How much charge puts ArH¹⁸⁺'s 5gγ level at −7.03125?

An electron in ℝ³ has H = −½Δ − λ(18/r_A + 1/r_B) in atomic units, with A and B fixed 0.4 apart. 5gγ is the lowest level with axial angular momentum 4. We enclose the coupling λ at which its energy is −7.03125.

Bounds are rounded outwards (lower ones down, upper ones up), and the denominator ⟨P·WP⟩ is rounded down. Gaps come from the printed bounds.

Put ξ = (r_A+r_B)/0.4, η = (r_B−r_A)/0.4 and ψ = (x+iy)⁴e^(−0.75ξ)P(ξ,η), with AB along z. Times 2r_Ar_B, the equation becomes LP = λWP, with W = 7.6ξ + 6.8η ≥ 0.8 and
LP = −(ξ²−1)(P_ξξ − 1.5P_ξ) − 10ξ(P_ξ − 0.75P) − (1−η²)(P_ηη − 0.5625P) + 10ηP_η.
L is symmetric for the weight [(ξ²−1)(1−η²)]⁴e^(−1.5ξ), under which ξ and η are independent, with ⟨ξ⟩ = 13317/2147, ⟨ξ²⟩ = 90927/2147, ⟨η²⟩ = 1/11, ⟨η⁴⟩ = 3/143, ⟨η⁶⟩ = 1/143, ⟨η⁸⟩ = 7/2431 and ⟨η¹⁰⟩ = 63/46189.

λ is the lowest eigenvalue of this problem, and Temple's bound needs a floor ρ under the second. The values of 1/λ are the eigenvalues of the attraction relative to −½Δ + 7.03125. For one charge Z they are (4/15)Z times 1/5 (once), 1/6, 1/7, …, from hydrogen's levels at m = 4. By Weyl's inequality, the sum's second is at most A's second plus B's first. So 1/λ₂ ≤ (24/5)(1/6) + (4/15)(1/5), and ρ = 75/64 will do. Adding the two top ones already gives λ ≥ 75/76.

L acts as
L(1) = 0.5625 + 7.5ξ − 0.5625η²,
L(η) = 10.5625η + 7.5ξη − 0.5625η³,
L(η²) = −2 + 22.5625η² + 7.5ξη² − 0.5625η⁴,
L(η³) = −6η + 36.5625η³ + 7.5ξη³ − 0.5625η⁵,
so P = 18 + 12η + 4η² + η³ has LP = 2.125 + 135ξ + 120.75η + 90ξη + 80.125η² + 30ξη² + 29.8125η³ + 7.5ξη³ − 2.25η⁴ − 0.5625η⁵ and WP = 136.8ξ + 122.4η + 91.2ξη + 81.6η² + 30.4ξη² + 27.2η³ + 7.6ξη³ + 6.8η⁴.
Then ⟨P·LP⟩/⟨P·WP⟩ ≈ 16647.541/16833.662, the mean, is between 0.988943 and 0.988944, so λ ≤ 0.988944. The residual f = LP − 0.99WP is
2.125 − 0.432ξ − 0.426η − 0.288ξη − 0.659η² − 0.096ξη² + 2.8845η³ − 0.024ξη³ − 8.982η⁴ − 0.5625η⁵.
Averaged over η, f² is about 3.802 − 1.655ξ + 0.2022ξ², and its exact coefficients give ⟨f²⟩ ≤ 2.11. The variance is at most ⟨f²/W⟩/⟨P·WP⟩, and W ≥ 0.8 puts that under 2.11/(0.8×16833.662) ≤ 0.000157. Temple's bound, mean − variance/(ρ − mean), is λ ≥ 0.988943 − 0.000157/(75/64 − 0.988944) ≥ 0.98808.

Goerisch's device recovers what W ≥ 0.8 wastes: for any polynomial w, ⟨f²/W⟩ ≤ 2⟨fw⟩ − ⟨Ww²⟩ + ⟨(f−Ww)²⟩/0.8. From 2.64 at w = 0, the best w of degrees (0,1) in ξ and η gives 0.830 (λ ≥ 0.988673), (1,2) gives 0.172 (λ ≥ 0.988887), (1,4) gives 0.108 (λ ≥ 0.988907), (2,6) gives 0.0521 (λ ≥ 0.988926) and (4,8) gives 0.0374 (λ ≥ 0.988930).

At w = 0, dropping any term but the 18 from 18 + 12η + 4η² + η³ leaves [0.303, 0.998] without 12η, [0.939, 0.990] without 4η² and [0.9868, 0.9890] without η³.

Lehmann's method maximizes Temple's bound over all P of given degrees in ξ and η, still with ρ = 75/64. The small w has the same degrees as P, and the large w, which the gap refers to, one more in ξ and two more in η. Each row raises whichever degree turns out to help more.
degrees | λ ≥ (small w) | λ ≥ (large w) | λ ≤ | gap/λ | time
(0,0) | 0.358 | 0.974 | 0.998 | 2.4% | 2 ms
(0,1) | 0.9646 | 0.9879 | 0.9893 | 0.14% | 3 ms
(0,2) | 0.988019 | 0.988889 | 0.988947 | 0.0059% | 4 ms
(0,3) | 0.988803 | 0.988919 | 0.988943 | 0.0024% | 6 ms
(1,3) | 0.9889163 | 0.9889354 | 0.9889403 | 0.00050% | 20 ms
(2,3) | 0.9889313 | 0.9889386 | 0.9889401 | 0.00015% | 40 ms
(3,3) | 0.98893441 | 0.98893947 | 0.98894007 | 6.1×10⁻⁵% | 70 ms
(4,3) | 0.98893515 | 0.98893970 | 0.98894006 | 3.6×10⁻⁵% | 0.1 s
(4,4) | 0.98893966 | 0.98893990 | 0.98894003 | 1.3×10⁻⁵% | 0.3 s

By scaling, charges 18 and 1 at the distance 0.4λ have the energy (−7.03125)/λ². By the virial theorem, distance times energy falls as they part, so ArH¹⁸⁺ at 0.4 has 5gγ below (−7.03125)/0.988941 ≤ −7.109.